# A lower bound from separate bonds, with squares for the couplings between them: two C–N π bonds of malononitrile

Malononitrile (C₃H₂N₂, SMILES N#CCC#N, with its heavy atoms numbered from the left). Its heavy atoms lie in the xz plane. Bond lengths in Å: N1–C2 1.14. We keep 4 electrons in 4 atom-centred combinations of RHF/6-31G orbitals, and freeze the other 30. They are 1 = p(N1), 2 = p(C2), 3 = py(N1), 4 = py(C2). Only the Coulomb integrals (pp|qq) and the larger exchange integrals (pq|pq) are kept, and the mean field of the others is included in h.

H = Σ h_pq E_pq + ½ Σ (pq|rs) (E_pq E_rs − δ_qr E_ps), where E_pq = a†_p↑ a_q↑ + a†_p↓ a_q↓. It is defined by these rounded integrals, in millihartree, with h_pq = h_qp and (pq|rs) = (qp|rs) = (rs|pq). Any others are zero.
h11 = −1927, h22 = −1714, h33 = −1925, h44 = −1706, h12 = −214, h34 = −215
(11|11) = 751, (11|22) = 377, (11|33) = 673, (11|44) = 367, (22|22) = 646, (22|33) = 368, (22|44) = 576, (33|33) = 749, (33|44) = 377, (44|44) = 643
(13|13) = 39, (24|24) = 34

Proved bounds are rounded outwards, the gaps between them come from the printed numbers, and a number after “at most” is rounded up. Means, estimates and other approximate numbers below are rounded one at a time, so a list of them can miss its exact total in the last digit, and one that shows as zero may just be small. The bounds and gains that are used to compare choices come from unrounded coefficients, so a proof with rounded ones can differ from them. Choices that are combined are tuned again together, so their gains do not simply add.

The aim is to bound the lowest energy E of 4 electrons from below, while solving nothing larger than two orbitals. Write E12 for E_pq with p = 1 and q = 2, n1 = E11, T12 = E12 + E21, d1 = n1 (n1 − 1)/2 for double occupation, and |X|² = X†X.

An exchange integral K = (pq|pq) contributes −½ K n_p n_q − 2K S_p·S_q + K P_pq to H, where S_p is the spin in orbital p and P_pq = (E_pq² + E_qp²)/2 moves a pair. Between fragments, count its first term as part of the Coulomb repulsion.

## Choosing the fragments

Keep together pairs of orbitals that form bonds in the Hartree–Fock state, and give each fragment the number of electrons that it has there, rounded:
A: orbitals 1 and 2, joined by h12 = −214, with two electrons
B: orbitals 3 and 4, joined by h34 = −215, with two electrons
Solving each bond in the mean field of the rest gives occupations near m = (1, 1, 1.1, 0.9). The potential that these put on each orbital from the other fragments is (1049.15, 907.9, 1021.5, 926). Measure each fragment's excess of electrons Q, and each bond's dipole D, from them:
QA = n1 + n2 − 2, QB = n3 + n4 − 2
DA = (n1 − n2)/2, DB = (n3 − n4)/2 − 0.1

Then, with the mean field's double counting as the constant,
H = −1957.05 + HA + HB + W − 78 S1·S3 + 39 P13 − 68 S2·S4 + 34 P24
HA = −877.85 n1 − 806.1 n2 + 751 d1 + 646 d2 + 377 n1 n2 − 214 T12
HB = −903.5 n3 − 780 n4 + 749 d3 + 643 d4 + 377 n3 n4 − 215 T34
W = 486.875 QA QB + 47.75 QA DB + 46.75 QB DA + 477.5 DA DB

## A trial state

Each bond's lowest singlet comes from a 3 × 3 matrix. With the electrons created in the order of their orbitals, up before down, the fragments' states are close to
φA = 37|20⟩ + 50|↑↓⟩ − 50|↓↑⟩ + 32|02⟩, with ⟨HA⟩ ≈ −1603.2 and ⟨DA²⟩ ≈ 0.32
φB = 38|20⟩ + 50|↑↓⟩ − 50|↓↑⟩ + 32|02⟩, with ⟨HB⟩ ≈ −1608.1 and ⟨DB²⟩ ≈ 0.33
From the unrounded means, their product Φ has an energy of about −5169.4. Mixing in a little of what the couplings do to it, in amounts that are tuned numerically with the whole of H, gives
ψ = (1 − 0.33 DA DB) Φ
and summing exactly over its determinants shows that E ≤ −5188.1.

## A first bound

Each P_pq − 2 S_p·S_q is at least −1, as its two parts act on different occupations, so the exchange contributes at least −73. W has only cross terms, and since 2xy ≥ −x² − y², it becomes a sum of squares once enough of each Q² and D² is added. What is added is subtracted from that fragment's Hamiltonian. The amounts are tuned numerically. A Q² costs nothing so long as the fragment still prefers its own number of electrons, but a D² costs its mean value, so the tuning keeps those small.

Completing squares exactly, with the last Q eliminated, confirms that
W + 363 QA² + 363 QB² + 245 DA² + 243 DB² ≥ 0.
Subtract from each fragment's Hamiltonian all the terms that were added for it to complete squares, and also μQ, with μ = −116, which changes nothing as the Q add up to zero. Its lowest levels with each number of electrons, rounded down, are then these.

| fragment | 0 | 1 | 2 | 3 | 4 |
| --- | --- | --- | --- | --- | --- |
| A | −1684.0 | −1599.3 | −1698.8 | −1596.4 | −1682.9 |
| B | −1686.5 | −1602.2 | −1703.1 | −1601.0 | −1689.5 |

Adding the lowest of each gives E ≥ −1957.05 − 73 − 1698.8 − 1703.1 = −5431.95.

The lower bound is at most 243.9 below the upper bound. Evaluating each nonnegative part in ψ shows where that slack lies.

| part | slack |
| --- | --- |
| the bound on the exchange | 73.0 |
| the quadratic form | 129.3 |
| fragment A, above its lowest level | 21.4 |
| fragment B, above its lowest level | 20.2 |

## What to improve

The couplings lower the energy from Φ to ψ by only about 18.7, as they act at second order, while this bound pays for them at first order. The cure is to use squares whose large part gives zero on Φ.

With the best coefficients, better squares would gain this much (computed, not proved).

| better squares for | gain |
| --- | --- |
| the exchange | 43.4 |
| the dipoles | 157.0 |

Treat the exchange and the dipoles. Together they could gain about 210.7.

Besides rounding, two things can make a proof fall short: its tuning leaves safety margins, and it doesn't split a coupling between two fragments if either unrounded part would be under a fifth of it.

## Squares for the exchange

The spin S_p of one orbital in a bond turns the bond's singlet into its triplet. So does the anti-Hermitian spin current S_pq − S_qp, where S_pq = ½ a_p† σ a_q with σ the Pauli matrices. A combination Y of the two annihilates the singlet if, apart from its sign, the current's coefficient is the covalent amplitude divided by the sum of the ionic ones. Rounding that gives
Y1 = S1 − 0.72(S12 − S21)
Y4 = S4 + 0.71(S34 − S43)

For a spin S_r in another fragment, summing over components, |α Y_p + ½ τ S_r|²/α = τ S_p·S_r + α |Y_p|² + (τ²/4α) S_r², and α can grow until an excited level of p's fragment comes down to its ground state. With tuned values, and rounding up,
−78 S1·S3 + 104|Y1|² + 14.7 S3² ≥ 0
−68 S2·S4 + 114|Y4|² + 10.2 S2² ≥ 0

Removing a pair from orbital p, with b_p = a_p↓ a_p↑, either starts from Q > 0 in its fragment or ends at Q < −1. With brackets for the projectors on these, and e_p = 1 − n_p + d_p for an empty orbital, the squares |α b_p [Q > 0] + τ b_q|²/α + |α′ b_p† [Q < −1] + τ b_q†|²/α′ give, after rounding up,
25 P13 + 166 d1 [QA > 0] + 3.8 d3 + 189 e1 [QA < −1] + 3.4 e3 ≥ 0
14 P13 + 116 d3 [QB > 0] + 1.7 d1 + 79 e3 [QB < −1] + 2.5 e1 ≥ 0
10 P24 + 72 d2 [QA > 0] + 1.4 d4 + 59 e2 [QA < −1] + 1.7 e4 ≥ 0
24 P24 + 132 d4 [QB > 0] + 4.4 d2 + 202 e4 [QB < −1] + 2.9 e2 ≥ 0

## Squares for the dispersion

Give half of each product of two dipoles to each of its bonds. The terms of W with a dipole are then Σ D V, where the fields are
VA = 46.75 QB + 238.75 DB
VB = 47.75 QA + 238.75 DA
D doesn't vanish on a bond's state φ, but the anti-Hermitian current E_pq − E_qp excites φ in nearly the same way. So R = D + y (E_pq − E_qp) nearly annihilates it, when y minimizes the length of Rφ:
RA = DA − 0.34(E12 − E21), with ⟨|RA|²⟩ ≈ 0.003 in φA
RB = DB − 0.35(E34 − E43), with ⟨|RB|²⟩ ≈ 0.002 in φB
The current drops out of the cross term of the square w |R + V/2w|² = w |R|² + D V + V²/4w, because it commutes with V. That replaces D V by −V²/4w, a polarization energy, and subtracts w |R|² from the bond's Hamiltonian. So w can grow until that brings one of the bond's other levels down to φ. Tuning all the coefficients together gives w = 337 for A and w = 345 for B. What is left of W is its terms with two Q, which we call W′.

## The improved bound

Completing squares exactly, with the last Q eliminated, confirms that
W′ − VA²/1348 − VB²/1380 + 283 QA² + 275 QB² + 44 DA² + 45 DB² ≥ 0.
Subtract from each fragment's Hamiltonian all the terms that were added for it to complete squares, and also μQ, with μ = −116, which changes nothing as the Q add up to zero. Its lowest levels with each number of electrons, rounded down, are then these.

| fragment | 0 | 1 | 2 | 3 | 4 |
| --- | --- | --- | --- | --- | --- |
| A | −1617.4 | −1544.5 | −1629.6 | −1623.7 | −1607.0 |
| B | −1622.0 | −1507.3 | −1635.4 | −1629.5 | −1592.1 |

Adding the lowest of each gives E ≥ −1957.05 − 1629.6 − 1635.4 = −5222.05.

The lower bound is at most 34.0 below the upper bound. Evaluating each nonnegative part in ψ shows where that slack lies.

| part | slack |
| --- | --- |
| the squares for S1·S3 | 7.3 |
| the squares for P13 | 1.9 |
| the squares for S2·S4 | 5.1 |
| the squares for P24 | 1.7 |
| the square with RA | 4.0 |
| the square with RB | 3.5 |
| the quadratic form | 1.8 |
| fragment A, above its lowest level | 5.2 |
| fragment B, above its lowest level | 3.3 |
| rounding of the total and of the rows above | 0.2 |

## Result

So, rounding outwards, −5222.1 ≤ E ≤ −5188.1 is proved for this Hamiltonian. The window is 34.0 millihartree wide. Diagonalizing in floating point gives E ≈ −5194.6, which isn't part of the proof.